Jaynes–Cummings–Hubbard model on the face-centred cubic lattice at filling 2

Each site of the infinite face-centred cubic lattice holds any number of photons a, and one two-level atom with lowering operator σ, so that n = a†a + σ†σ counts excitations. A site has 12 neighbours.
H = −Σ_⟨ij⟩ K_ij + Σ u_i, with K_ij = a_i†a_j + h.c. and u = −200σ†σ − 200(a†σ + σ†a).
Bound e, the lowest energy per site at mean density ⟨n⟩ = 2.

Bounds are rounded outwards (lower ones down, upper ones up), and the tail's coefficients down. Gaps come from the printed numbers.

Anderson's bound writes H as a sum of overlapping cluster Hamiltonians h, each at least its lowest level. A chemical potential handles the density: replacing u by v = u + 80n shifts e by 160. Each h conserves N = Σ n, so small N can be diagonalized (levels at or near the minimum are rounded down, to certified floors). For the tail of large N, h is bounded by a sum of one-site floors, since ±K_ij ≤ n_i + n_j, and a tangent to the lower polariton, −100 − √(10000 + 40000n), gives u ≥ −1100401/3396 − (40000/849)n.
A bond has h = −K₁₂ + (1/12)(v₁ + v₂). For N = 0…7 the lowest levels are 0, −20.582, −40.635, −41.595, −41.8713, −41.532, −40.732, −39.568. For whole n the floor is 1.7404n − 27.003 ≥ 1.7n − 27.003 on each end, so h ≥ 1.7N − 54.006, which is at least −40.406 from N = 8 on. So e ≥ −160 + 6 × (−41.8713) ≥ −411.228.

Trial states bound e from above. The best Gutzwiller product of one-site states that was found has probabilities P(0), P(1), … ≈ <0.001, 0.262, 0.510, 0.196, 0.030, 0.002, <0.001, … with |⟨a⟩| = 1.06 and |⟨σ⟩| = 0.35. From its unrounded amplitudes, on-site energy −395.449 and hopping −13.381 give e ≤ −408.830. Products of clusters of 2 sites, holding 1/12 of the bonds, give −408.835. Those of 3 sites, holding 1/6 of the bonds, give −408.841.

In the table, a cluster's bonds first have equal weights within a class, each with its share of its ends. Then each u, n and bond gets its own weight. The chemical potential is optimized for every entry. Sectors up to the listed N are certified one by one, on symmetric states, which hold the lowest level by Perron–Frobenius. A 4-clique is four mutually bonded sites, and also counts as two triangles on one bond. Gaps from the reweighted bounds to −408.841 are relative to T = 13.4, the size of the hopping energy in the cluster product.
clusters | sites | N ≤ | states in the largest sector | e ≥ (equal) | e ≥ (reweighted) | gap | seconds
bonds | 2 | 18 | 37 | −411.228 | −411.228 | 18% | 0.07
pairs of adjacent bonds | 3 | 19 | 742 | −410.368 | −410.334 | 11% | 2
triangles | 3 | 13 | 126 | −410.315 | −410.315 | 11% | 0.2
4-cliques | 4 | 16 | 599 | −409.906 | −409.906 | 7.9% | 0.4
two triangles on one bond | 4, 4, 4 | 25 | 11076 | −409.920 | −409.910 | 8.0% | 29

At the optimum the 4-site cluster has N = 8, and P(n) ≈ <0.001, 0.230, 0.558, 0.195, 0.017, <0.001, …, against <0.001, 0.262, 0.510, 0.196, 0.030, 0.002, <0.001, … in the cluster product. Thus −409.906 ≤ e ≤ −408.841.

With the hopping scaled by s, using reweighted 4-cliques:
s | e ≥ | Gutzwiller e ≤
1/4 | −400.822 | −400.189
1/2 | −403.342 | −402.508
3/4 | −406.517 | −405.553
5/4 | −413.396 | −412.222
3/2 | −416.948 | −415.682
2 | −424.168 | −422.733
As e is concave in s, the true hopping energy at s = 1 is at least (−424.168 + 408.841)/1 = −15.327 and at most (−408.841 + 403.342)/0.5 = −10.998.